Band bottom of a rectangular array of quantum dots with plane group p2gg

A particle in the infinite continuum has H = −∇²/(4π²) + V. The cell is spanned by perpendicular vectors of lengths 1 and 1.25. With centres in fractional coordinates, V = −1 in discs of radius 0.23 centred at (0.05, 0.7), (0.45, 0.2), (0.55, 0.8) and (0.95, 0.3); and V = 0 elsewhere. Bound its least energy E₀.

Bounds are rounded outwards (lower ones down, upper ones up), and each term in a sum's upper bound is rounded up. Percentage widths come from the printed numbers.

The discs fill f = 4×π×0.23²/1.25 ≈ 0.53181 of the cell. So ⟨V⟩ ≈ −0.53181, its variance is σ² ≈ 0.24899, and −1 ≤ E₀ ≤ −0.5318. Wave vectors are listed in the reciprocal basis, so exp(2πi G·r) is periodic for integers G = (h, j), and |G|² = h² + 0.64j². The ground state is periodic, and every wave but the constant has kinetic energy t = |G|² ≥ 0.64. Temple's bound is ⟨V⟩ − σ²/(0.64 − 1 − ⟨V⟩) ≥ −1.99, no better than min V. Capping all those t at 0.64 lowers H to 0.64 + V minus 0.64 times the projector on the constant. So E is a lower bound if 0.64 + V − E is positive, with harmonic mean at least 0.64. At E = −0.7906 that mean is 1/(0.53181/0.4306 + 0.46819/1.4306) ≈ 0.64008.

The Fourier coefficients are V(G) = V f F S, where F = 2J₁(x)/x at x = 2π|G| × radius, and S is the mean of exp(−2πi G·r) over the centres. Let w sum |V(G)|² over a set of equivalent G, so that by Parseval the w total σ². Among the first shells, it vanishes for (0, 1), (1, 0) and (0, 3). Off the constant, H ≥ t − 1, so by the Schur complement any E below −0.36 with Σ w/(t − 1 − E) ≤ ⟨V⟩ − E is a lower bound. Try E = −0.6246, with F and w calculated from unrounded values:

G | count | t | x | F | S | w | w/(t − 0.3754) ≤
(1, 1) | 4 | 1.64 | 1.85 | 0.629 | −0.294 | 0.038634 | 0.03056
(0, 2) | 2 | 2.56 | 2.31 | 0.465 | −0.809 | 0.08007 | 0.03666
(1, 2) | 4 | 3.56 | 2.73 | 0.318 | −0.182 | 0.00377 | 0.00119
(2, 0) | 2 | 4 | 2.89 | 0.262 | 0.809 | 0.025445 | 0.00703
(2, 1) | 4 | 4.64 | 3.11 | 0.190 | 0.559 | 0.01278 | 0.00300

The remaining 0.08829, or 35% of σ², has t ≥ 6.56 and adds at most 0.01428. The total, 0.09272, is under ⟨V⟩ − E ≥ 0.09279, so E₀ ≥ −0.6246, which beats −0.7906.

In real space, cut out a disc of radius 0.254 around each dot, with a free (Neumann) wall, which can only lower the energy. These don't overlap, and H ≥ 0 between them. At E = −0.8278 the radial solution J₀(qr) has q ≈ 2.607, no node, and u′/u ≈ −0.819 at r = 0.23. The outer solution, with decay rate 5.717 and no slope at the wall, has the lower value −0.820 there. Joined, they make a positive u with Hu ≥ Eu, so E₀ ≥ −0.8278, which is no better than −0.6246.

Now keep all waves below t = Λ, and write [g] for a function's matrix in them. Schur's bound subtracts ([V²] − [V]²)/(Λ − 1 − E) from [V]. Capping the kinetic energy at Λ replaces [V] by [1/(Λ + V − E)]⁻¹ − Λ + E, since a positive g is at least [1/g]⁻¹. Either way, E is a lower bound if t plus that matrix has no eigenvalue below E.

waves | Λ | Ritz (upper) | Schur | capped | width/(⟨V⟩ − E₀) | time
1 | 0.640 | −0.53 | −0.96 | −0.80 | 423% | 5 ms
9 | 2.56 | −0.553 | −0.650 | −0.631 | 122% | 5 ms
23 | 6.56 | −0.592 | −0.607 | −0.606 | 22% | 6 ms
71 | 18.6 | −0.5948 | −0.5979 | −0.5978 | 4.7% | 14 ms
199 | 51.6 | −0.59550 | −0.59617 | −0.59617 | 1.0% | 65 ms
603 | 153 | −0.59571 | −0.59583 | −0.59583 | 0.19% | 0.7 s

So −0.59583 ≤ E₀ ≤ −0.59571. The table's percentages take ⟨V⟩ − E₀ as 0.0639. From 71 waves on, the width falls about as Λ^−1.5. The Ritz state has kinetic energy 0.059, and 65% of its weight in the discs, which fill 53%.

Second-order perturbation theory has Σw/t ≈ 0.02356 + 0.03128 + 0.00106 + 0.00636 + 0.00275, plus at most 0.01346. Its energy, in [−0.6103, −0.5968], is provably too low.

At other strengths:

V scaled by | ⟨V⟩ | capped, one wave | E₀ from 199 waves
−1 | 0.5318 | 0.2437 | [0.46154, 0.46219]
0.25 | −0.1330 | −0.1559 | [−0.13719, −0.13714]
1 | −0.5318 | −0.7906 | [−0.59617, −0.59550]
4 | −2.1272 | −3.7255 | [−2.9066, −2.8989]